Casimir bounds for a Heisenberg magnet in a field on the infinite square–octagon lattice

Site i has spin sᵢ and spin vector Sᵢ (ħ = 1), for which its name also stands. Letters name the sites of a cell, subscripts give the cell's coordinates, and H is the sum of h over all translations. Enclose the ground-state energy per cell, e₀, for
  (a) h = 2a₀₀·b₀₀ + 2b₀₀·c₀₀ + 2c₀₀·d₀₀ + 2a₀₀·d₀₀ + a₁₀·c₀₀ + b₀₁·d₀₀ − 10(a₀₀ᶻ + b₀₀ᶻ + c₀₀ᶻ + d₀₀ᶻ), with all spins 5/2
  (b) h = 3a₀₀·b₀₀ + 3b₀₀·c₀₀ + 3c₀₀·d₀₀ + 3a₀₀·d₀₀ + a₁₀·c₀₀ + b₀₁·d₀₀ − 3(a₀₀ᶻ + b₀₀ᶻ + c₀₀ᶻ + d₀₀ᶻ), with all spins 1/2

(a) Giving each term its own lowest eigenvalue, e₀ ≥ −375/2. Larger blocks can do better, and the addition of angular momenta solves some of them. Translates of a term count as the same term.

Two groups of sites whose spins add up to p and q have, at total spin S, a scalar product of at least [S(S+1) − p(p+1) − q(q+1)]/2. When a block's field μ equals one of its allowed values of S, S(S+1)/2 − μS is least there. Allowing single bonds to take shares of the field, write h as the sum of the left sides in
  a₁₀·c₀₀ − 2(c₀₀ + a₁₀)ᶻ ≥ (6 − 2·(35/4))/2 − 4 = −39/4
  2[a₀₀·b₀₀ − 2(a₀₀ + b₀₀)ᶻ] ≥ 2[(6 − 2·(35/4))/2 − 4] = −39/2
  2[a₀₀·d₀₀ − 2(a₀₀ + d₀₀)ᶻ] ≥ −39/2
  b₀₁·d₀₀ − 2(d₀₀ + b₀₁)ᶻ ≥ −39/4
  2[b₀₀·c₀₀ − 2(b₀₀ + c₀₀)ᶻ] ≥ −39/2
  2[c₀₀·d₀₀ − 2(c₀₀ + d₀₀)ᶻ] ≥ −39/2
The shared terms add up: −1·2 − 2·2 − 2·2 = −10 for a₀₀ᶻ, c₀₀ᶻ; −2·2 − 1·2 − 2·2 = −10 for b₀₀ᶻ, d₀₀ᶻ. So e₀ ≥ −195/2 = −97.5. Allowing stars (a site with some of its neighbours) gains nothing.

Allowing bipartite blocks (two groups with every bond between them), write h as the sum of the left sides in
  a₁₀·c₀₀ − 2(c₀₀ + a₁₀)ᶻ ≥ −39/4
  b₀₁·d₀₀ − 2(d₀₀ + b₀₁)ᶻ ≥ −39/4
  2[(a₀₀ + c₀₀)·(b₀₀ + d₀₀) − 4(a₀₀ + b₀₀ + c₀₀ + d₀₀)ᶻ] ≥ 2[(20 − 2·30)/2 − 16] = −72
Here −1·2 − 2·4 = −10 for a₀₀ᶻ, c₀₀ᶻ, b₀₀ᶻ, d₀₀ᶻ. So e₀ ≥ −183/2 = −91.5.

For an upper bound, take the state, repeated in every cell, with
  b₀₀ + d₀₀ (spin 5) and a₀₀ + c₀₀ (spin 5) coupled to spin 4 up, with scalar product −20 and ⟨a₀₀ᶻ⟩ = ⟨b₀₀ᶻ⟩ = ⟨c₀₀ᶻ⟩ = ⟨d₀₀ᶻ⟩ = 1
In a group of sites at its largest spin p, Sᵢ acts as sᵢ/p times the group's spin, and an inner bond gives sᵢsⱼ. The moments follow from a rule: if spins p and q are coupled to total spin S with Sᶻ = S, the first has the mean z component [S(S+1) + p(p+1) − q(q+1)]/(2S + 2). A bond between separate factors of the state gives ⟨Sᵢᶻ⟩⟨Sⱼᶻ⟩. This gives ⟨h⟩ = 2·(−5) + 2·(−5) + 2·(−5) + 2·(−5) + 1 + 1 − 10·4 = −78.

Hence −91.5 ≤ e₀ ≤ −78, a gap of 17% of the trial energy's depth below the spectrum's mean (at 0).

(b) Term by term, e₀ ≥ −33/2.

If the spins of two groups of sites add up to p ≥ q, the scalar product of their spin vectors is at least −q(p + 1). Allowing single bonds to take shares of the field, write h as the sum of the left sides in
  a₁₀·c₀₀ ≥ −(1/2)·(3/2) = −3/4
  3[a₀₀·b₀₀ − (a₀₀ + b₀₀)ᶻ] ≥ 3[(2 − 2·(3/4))/2 − 1] = −9/4
  3a₀₀·d₀₀ ≥ −3·(1/2)·(3/2) = −9/4
  b₀₁·d₀₀ ≥ −3/4
  3b₀₀·c₀₀ ≥ −9/4
  3[c₀₀·d₀₀ − (c₀₀ + d₀₀)ᶻ] ≥ −9/4
So e₀ ≥ −21/2 = −10.5.

Allowing stars, write h as the sum of the left sides in
  (3/2)[a₀₀·b₀₀ − (a₀₀ + b₀₀)ᶻ] ≥ (3/2)[(2 − 2·(3/4))/2 − 1] = −9/8
  (3/2)[a₀₀·d₀₀ − (a₀₀ + d₀₀)ᶻ] ≥ −9/8
  (3/2)[b₀₀·c₀₀ − (b₀₀ + c₀₀)ᶻ] ≥ −9/8
  (3/2)[c₀₀·d₀₀ − (c₀₀ + d₀₀)ᶻ] ≥ −9/8
  a₁₀·(c₀₀ + b₁₀ + d₁₀) ≥ −(1/2)·(5/2) = −5/4
  (1/2)b₀₁·(d₀₀ + a₀₁ + c₀₁) ≥ −(1/2)·(1/2)·(5/2) = −5/8
  c₀₀·(b₀₀ + d₀₀) ≥ −(1/2)·2 = −1
  (1/2)d₀₀·(a₀₀ + c₀₀ + b₀₁) ≥ −5/8
Here 3/2 + 1 + 1/2 = 3 for a₀₀·b₀₀, a₀₀·d₀₀, c₀₀·d₀₀; −3/2 − 3/2 = −3 for a₀₀ᶻ, b₀₀ᶻ, d₀₀ᶻ, c₀₀ᶻ; 3/2 + 1/2 + 1 = 3 for b₀₀·c₀₀; 1/2 + 1/2 = 1 for b₀₁·d₀₀. So e₀ ≥ −8.

Allowing bipartite blocks, write h as the sum of the left sides in
  (1/2)[a₁₀·c₀₀ − (c₀₀ + a₁₀)ᶻ] ≥ (1/2)[(2 − 2·(3/4))/2 − 1] = −3/8
  (1/2)[b₀₁·d₀₀ − (d₀₀ + b₀₁)ᶻ] ≥ −3/8
  (1/4)a₁₀·(c₀₀ + b₁₀ + d₁₀) ≥ −(1/4)·(1/2)·(5/2) = −5/16
  (1/4)b₀₁·(d₀₀ + a₀₁ + c₀₁) ≥ −5/16
  (1/4)c₀₀·(b₀₀ + d₀₀ + a₁₀) ≥ −5/16
  (1/4)d₀₀·(a₀₀ + c₀₀ + b₀₁) ≥ −5/16
  (5/2)[(a₀₀ + c₀₀)·(b₀₀ + d₀₀) − (a₀₀ + b₀₀ + c₀₀ + d₀₀)ᶻ] ≥ (5/2)[(2 − 2·2)/2 − 1] = −5
Here 1/2 + 1/4 + 1/4 = 1 for a₁₀·c₀₀, b₀₁·d₀₀; −1/2 − 5/2 = −3 for a₀₀ᶻ, c₀₀ᶻ, b₀₀ᶻ, d₀₀ᶻ; 1/4 + 1/4 + 5/2 = 3 for a₀₀·b₀₀, a₀₀·d₀₀, b₀₀·c₀₀, c₀₀·d₀₀. So e₀ ≥ −7.

For an upper bound, take the state, repeated in every cell, with
  b₀₀ + d₀₀ (spin 1) and a₀₀ + c₀₀ (spin 1) coupled to spin 0, with scalar product −2
This gives ⟨h⟩ = 3·(−1/2) + 3·(−1/2) + 3·(−1/2) + 3·(−1/2) = −6.

Hence −7 ≤ e₀ ≤ −6, a gap of 17% of the trial energy's depth below the spectrum's mean (at 0).